Hydrogen in a spherical cavity: hypervirial bounds

In atomic units, H = −½∇² − 1/r acts in the 3D continuum region r < 3, with ψ = 0 at r = 3. Use moments of the density to locate E, the second level with ℓ = 0, and its force on the wall at r = R = 3, meaning −∂E/∂R at fixed potential. Levels are counted within that sector.

Bounds, including intermediate ones, are rounded outwards (lower ones down, upper ones up). Gaps come from the printed numbers.

With r = 3x and e = 18E, u = r × (radial function) obeys −u″ + Qu = eu, where Q = −6/x. Let ∫u² dx = 1 and w = u′(1)². For g(0) = 0, the commutator with g∂ + ∂g gives ⟨Dg⟩ = g(1)w, where Dg = ½g‴ + 2(e − Q)g′ − Q′g. So
  g = x: w = 2e + 6⟨1/x⟩
  g = x²: w = 4e⟨x⟩ + 18
  g = x³: w = 6e⟨x²⟩ + 3 + 30⟨x⟩
  g = x⁴: w = 8e⟨x³⟩ + 12⟨x⟩ + 42⟨x²⟩
  g = x⁵: w = 10e⟨x⁴⟩ + 30⟨x²⟩ + 54⟨x³⟩
  g = x⁶: w = 12e⟨x⁵⟩ + 60⟨x³⟩ + 66⟨x⁴⟩
  g = x⁷: w = 14e⟨x⁶⟩ + 105⟨x⁴⟩ + 78⟨x⁵⟩
  g = x⁸: w = 16e⟨x⁷⟩ + 168⟨x⁵⟩ + 90⟨x⁶⟩
If Dg > 0 inside and g(1) ≤ 0, the two sides have opposite signs, so no level has that e. Dg is linear in e, so checking two energies excludes all between. The windows below are placed knowing the levels, from local-energy bounds.

g = x − 91x² + 524x³ − 1179x⁴ + 1319x⁵ − 749x⁶ + 175x⁷ has g(1) = 0 and
  x·Dg = e(2x − 364x² + 3144x³ − 9432x⁴ + 13190x⁵ − 8988x⁶ + 2450x⁷) + 6 − 66x + 1572x² − 9948x³ + 26286x⁴ − 31059x⁵ + 13650x⁶.
At e = −1 that is 6 − 68x + 1936x² − 13092x³ + 35718x⁴ − 44249x⁵ + 22638x⁶ − 2450x⁷, which stays above 0.64 on 0 < x < 1, coming closest near x = 0.40.
At e = 5 that is 6 − 56x − 248x² + 5772x³ − 20874x⁴ + 34891x⁵ − 31290x⁶ + 12250x⁷, which stays above 0.92 on 0 < x < 1, coming closest near x = 0.75.
This excludes −1 ≤ e ≤ 5.

g = 5x − 130x² + 615x³ − 1105x⁴ + 854x⁵ − 239x⁶ has g(1) = 0 and
  x·Dg = e(10x − 520x² + 3690x³ − 8840x⁴ + 8540x⁵ − 2868x⁶) + 30 − 495x + 5190x² − 20790x³ + 31776x⁴ − 15774x⁵.
At e = 8 that is 30 − 415x + 1030x² + 8730x³ − 38944x⁴ + 52546x⁵ − 22944x⁶, which stays above 3.2 on 0 < x < 1, coming closest near x = 0.12.
At e = 10 that is 30 − 395x − 10x² + 16110x³ − 56624x⁴ + 69626x⁵ − 28680x⁶, which stays above 0.12 on 0 < x < 1, coming closest near x = 0.13.
This excludes 8 ≤ e ≤ 10.

g = −3x² + 20x³ − 318x⁵ + 1104x⁶ − 1763x⁷ + 1510x⁸ − 673x⁹ + 123x¹⁰ has g(1) = 0 and
  x·Dg = e(−12x² + 120x³ − 3180x⁵ + 13248x⁶ − 24682x⁷ + 24160x⁸ − 12114x⁹ + 2460x¹⁰) + 6x + 600x² − 9540x³ + 49068x⁴ − 112251x⁵ + 116166x⁶ − 33696x⁷ − 24366x⁸ + 14022x⁹.
At e = 34 that is 6x + 192x² − 5460x³ + 49068x⁴ − 220371x⁵ + 566598x⁶ − 872884x⁷ + 797074x⁸ − 397854x⁹ + 83640x¹⁰, which stays above 0.23x on 0 < x < 1, coming closest near x = 0.17.
At e = 39 that is 6x + 132x² − 4860x³ + 49068x⁴ − 236271x⁵ + 632838x⁶ − 996294x⁷ + 917874x⁸ − 458424x⁹ + 95940x¹⁰, which stays above 0.1x on 0 < x < 1, coming closest near x = 0.47.
This excludes 34 ≤ e ≤ 39.

Local-energy bounds show that the second level is the only one between e = 10 and 34, with the next Δ ≈ 47.2 higher. For each degree of g, linear programs extend chains of excluded windows inwards from those two values until the steps become small, each aimed part of the way to the known level and checked exactly. On what is left, any g with g(1) = 1 puts w between the extremes of Dg.
degree | new windows | e ≥ | e ≤ | gap/Δ | w ≥ | w ≤ | seconds
4 | 0 | 10 | 34 | 0.51 | – | – | 0.06
6 | 0 | 10 | 34 | 0.51 | – | – | 0.07
8 | 5 | 18 | 34 | 0.34 | 56 | 90 | 0.2
10 | 7 | 18.9 | 25.2 | 0.13 | 57 | 71 | 0.3
12 | 19 | 19.3 | 21.1 | 0.038 | 58.3 | 62.1 | 0.8
14 | 13 | 19.6 | 20.7 | 0.023 | 58.9 | 61.3 | 0.7
16 | 11 | 19.75 | 20.47 | 0.015 | 59.2 | 60.9 | 0.7
The best of these give 1.097 ≤ E ≤ 1.138, and the force w/(2R³) = w/54 lies between 1.096 and 1.128.

The eigenfunction has e ≈ 20.01, ⟨1/x⟩ ≈ 3.305, ⟨x⟩ ≈ 0.5229 and ⟨x²⟩ ≈ 0.3429 (uncertified), so the first relation reads w ≈ 40.02 + 19.83 ≈ 59.9.